Barta's bound for the Heisenberg model on a 12-site fragment of the simple cubic lattice

For 12 spins 1/2, H = Σ Sᵢ·Sⱼ over 18 bonds: 1–2, 1–5, 2–6, 3–4, 3–5, 3–8, 4–6, 4–9, 5–6, 5–10, 6–7, 6–11, 7–12, 8–9, 8–10, 9–11, 10–11, 11–12. Bound the lowest energy E with total Sᶻ = 0, and the step from E to the lowest energy with Sᶻ = 1.

Bounds are rounded outwards (lower ones down, upper ones up) unless marked “about”. Errors and the step's range come from the printed bounds.

Rotating the sublattice {1,3,6,9,10,12} by π about z (Marshall) makes every exchange element −1/2, so E ≥ min Hψ/ψ for any ψ > 0 on the 924 configurations with 6 spins down. By Lieb–Mattis the ground state has spin (6 − 6)/2 = 0, so E is its energy. If a counts antiparallel bonds, ψ = 1 has Hψ/ψ = 4.5 − a. As a is at most 18 and averages 18×2×6×6/(12×11) = 108/11, −13.5 ≤ E ≤ −5.318.

Take ψ = tᵃ with t = 1.28. Exchanging an antiparallel bond's spins adds −½t^(the change in a) to the diagonal energy. The worst configuration at each a:
a | configurations | down spins of the worst | Hψ/ψ
18 | 2 | {2,4,5,7,8,11} | −4.5 − ½(2t⁻² + 7t⁻⁴ + 6t⁻⁵ + t⁻⁶ + 2t⁻⁷) ≥ −7.579
16 | 4 | {1,3,6,7,9,10} | −3.5 − ½(t² + t⁻² + 4t⁻³ + 7t⁻⁴ + 3t⁻⁵) ≥ −7.319
14 | 22 | {2,3,5,7,9,11} | −2.5 − ½(4 + 2t⁻¹ + 4t⁻² + 4t⁻³) ≥ −7.456
13 | 60 | {1,4,6,7,8,11} | −2 − ½(t³ + t + 3 + t⁻¹ + 5t⁻² + t⁻³ + t⁻⁴) ≥ −7.530
12 | 70 | {1,4,6,7,8,10} | −1.5 − ½(t² + 2t + 4 + 3t⁻¹ + 2t⁻²) ≥ −7.382
11 | 160 | {2,4…8} | −1 − ½(t⁷ + t² + 2 + t⁻¹ + 4t⁻² + t⁻³ + t⁻⁴) ≥ −7.670
10 | 186 | {2,4,6,7,8,10} | −0.5 − ½(2t³ + 2t² + 2t + 4) ≥ −7.516
9 | 184 | {1,4,6,7,9,11} | −½(2t⁴ + 2t³ + t + 3 + t⁻²) ≥ −7.227
8 | 150 | {2,5,6,7,10,11} | 0.5 − ½(t⁶ + t⁴ + 2t³ + 4) ≥ −7.139
7 | 60 | {2…7} | 1 − ½(t⁷ + 2t⁴ + t³ + t² + 2) ≥ −7.367
6 | 18 | {1,2,3,4,8,9} | 1.5 − ½(t⁵ + 2t⁴ + 2t³ + t²) ≥ −5.819
5 | 8 | {1…6} | 2 − ½(2t⁵ + 2t⁴ + t³) ≥ −5.169
So E ≥ −7.670. Raising t worsens the row a = 11, and lowering it a = 18. Numerically, those values of a hold 13% and 19% of the true state's weight.

For comparison, H is the sum of the stars of 2, 3 and 5 bonds around {1,3,6,9,10,12}, with the minima −(2 + 2)/4, −(3 + 2)/4 and −(5 + 2)/4, so E ≥ −2×1 − 3×1.25 − 1.75 = −7.5.

The eigenvector certifies −6.95256 ≤ E ≤ −6.95255. Barta's and Rayleigh's bounds, each optimized, with parameters counted after symmetry and errors relative to that upper end:
  tᵃ (1 parameter): −7.619 (9.6%) and −6.666 (4.1%)
  a factor per bond (10 parameters): −7.398 (6.4%) and −6.842 (1.6%)
  + pairs at distance 2 (25 parameters): −7.237 (4.1%) and −6.913 (0.57%)
  + all pairs (30 parameters, 0.1 s): −7.186 (3.4%) and −6.921 (0.45%)
Rayleigh's best t is about 1.382, and at its unrounded value Barta's bound is about −10.7.

With 5 spins down, such functions give [−6.669, −6.335]. So by them alone the singlet–triplet gap lies between −6.669 + 6.921 = 0.252 and −6.335 + 7.186 = 0.851. That sector's eigenvector certifies [−6.35699, −6.35698], and the two eigenvectors narrow the difference to [0.59556, 0.59558].